Intermediate Hamiltonians for the Tietz potential

In the continuum in three dimensions, H = −½∇² + V(r) in atomic units, with V(r) = −5/(r(1 + 2r)²). Bound the lowest level E with ℓ = 0, by splitting off a solvable Coulomb Hamiltonian H₀ and projecting the rest on N functions. Errors, in brackets, are relative to the binding energy.

Bounds are rounded outwards (lower ones down, upper ones up), and the Sturmians' κ and Z in the safe direction. Errors come from the printed numbers.

Write H = H₀ + W with W > 0. By Cauchy–Schwarz, W ≥ Σ|i⟩(B⁻¹)ᵢⱼ⟨j| for any N functions, where Bᵢⱼ = ⟨i|1/W|j⟩. Bazley takes H₀'s lowest eigenstates, so the levels are bounded below by those of an N×N matrix, but capped at the first level of H₀ that is left out. Ritz's upper bound uses ⟨i|W|j⟩ in place of B⁻¹. Integrals and eigenvalues are enclosed in interval arithmetic, and errors are measured from the middle of a validated node count's interval. The tables give that matrix's lowest eigenvalue, the cap, and the resulting bounds.

For ℓ = 0, −2.26799 < E < −2.26798. The base potential −5/r leaves W = 20(1 + r)/(1 + 2r)². H₀'s levels begin −12.5, −25/8 and −25/18, and its first two reduced radial functions are r e^(−5r) and (1 − 5r/2)r e^(−5r/2). In the first, ⟨1/W⟩ ≈ 0.0990833, whose inverse 10.0925 replaces ⟨W⟩ ≈ 10.9168. For N = 2, with normalized functions, B ≈ [[0.0990833, −0.0197727], [−0.0197727, 0.263974]] and B⁻¹ ≈ [[10.2457, 0.767441], [0.767441, 3.84574]].
N | matrix's lowest | cap | lower | Ritz
1 | −2.407 | −25/8 | −3.13 (38%) | −1.58 (30%)
2 | −2.441 | −25/18 | −2.45 (8.0%) | −2.10 (7.4%)
3 | −2.437 | −25/32 | −2.44 (7.6%) | −2.13 (6.1%)
4 | −2.435 | −0.5 | −2.44 (7.6%) | −2.14 (5.6%)
6 | −2.434 | −25/98 | −2.44 (7.6%) | −2.14 (5.6%)
The cap sets the lower bound on E at N = 1.

Bound Coulomb states are not complete, but the Sturmians Sₙ, which are r e^(−κr) times Laguerre polynomials orthonormal in the weight 1/r, are. With a base −Z/r, they make H₀ + ½κ² diagonal, with entries κ(n + 1) − Z for n = 0, 1, …. Projecting W on Sₙ/r then proves E ≥ −½κ² if that diagonal plus B⁻¹ is positive, and no omitted entry is negative. Any Z ≥ 5 keeps W positive, and Z is taken about as large as the omitted entries allow. The Ritz column uses its own κ, at which −½κ² is its result. For N = 1, κ = 2.54 and Z = 5.06 give the entries −2.52 and 0.02, and B⁻¹ ≈ 2.52081 lifts the first to 0.00081. For N = 2, κ = 2.206 and Z = 6.6 give the entries −4.394, −2.188 and 0.018. Then B ≈ [[0.22002394, 0.043309650], [0.043309650, 0.20873413]], and the sum [[0.344489, −0.983176], [−0.983176, 2.80678]] has determinant 0.00027.
N | κ | Z | lower | Sturmian Ritz | time
1 | 2.54 | 5.06 | −3.23 (42%) | none found | 40 ms
2 | 2.206 | 6.6 | −2.44 (7.6%) | −1.71 (25%) | 0.2 s
3 | 2.151 | 8.5 | −2.314 (2.0%) | −2.08 (8.3%) | 0.4 s
4 | 2.1361 | 10.6 | −2.282 (0.62%) | −2.198 (3.1%) | 0.6 s
6 | 2.13054 | 14.9 | −2.2697 (0.076%) | −2.256 (0.53%) | 0.9 s
From below, three Sturmians beat the best result with six bound states.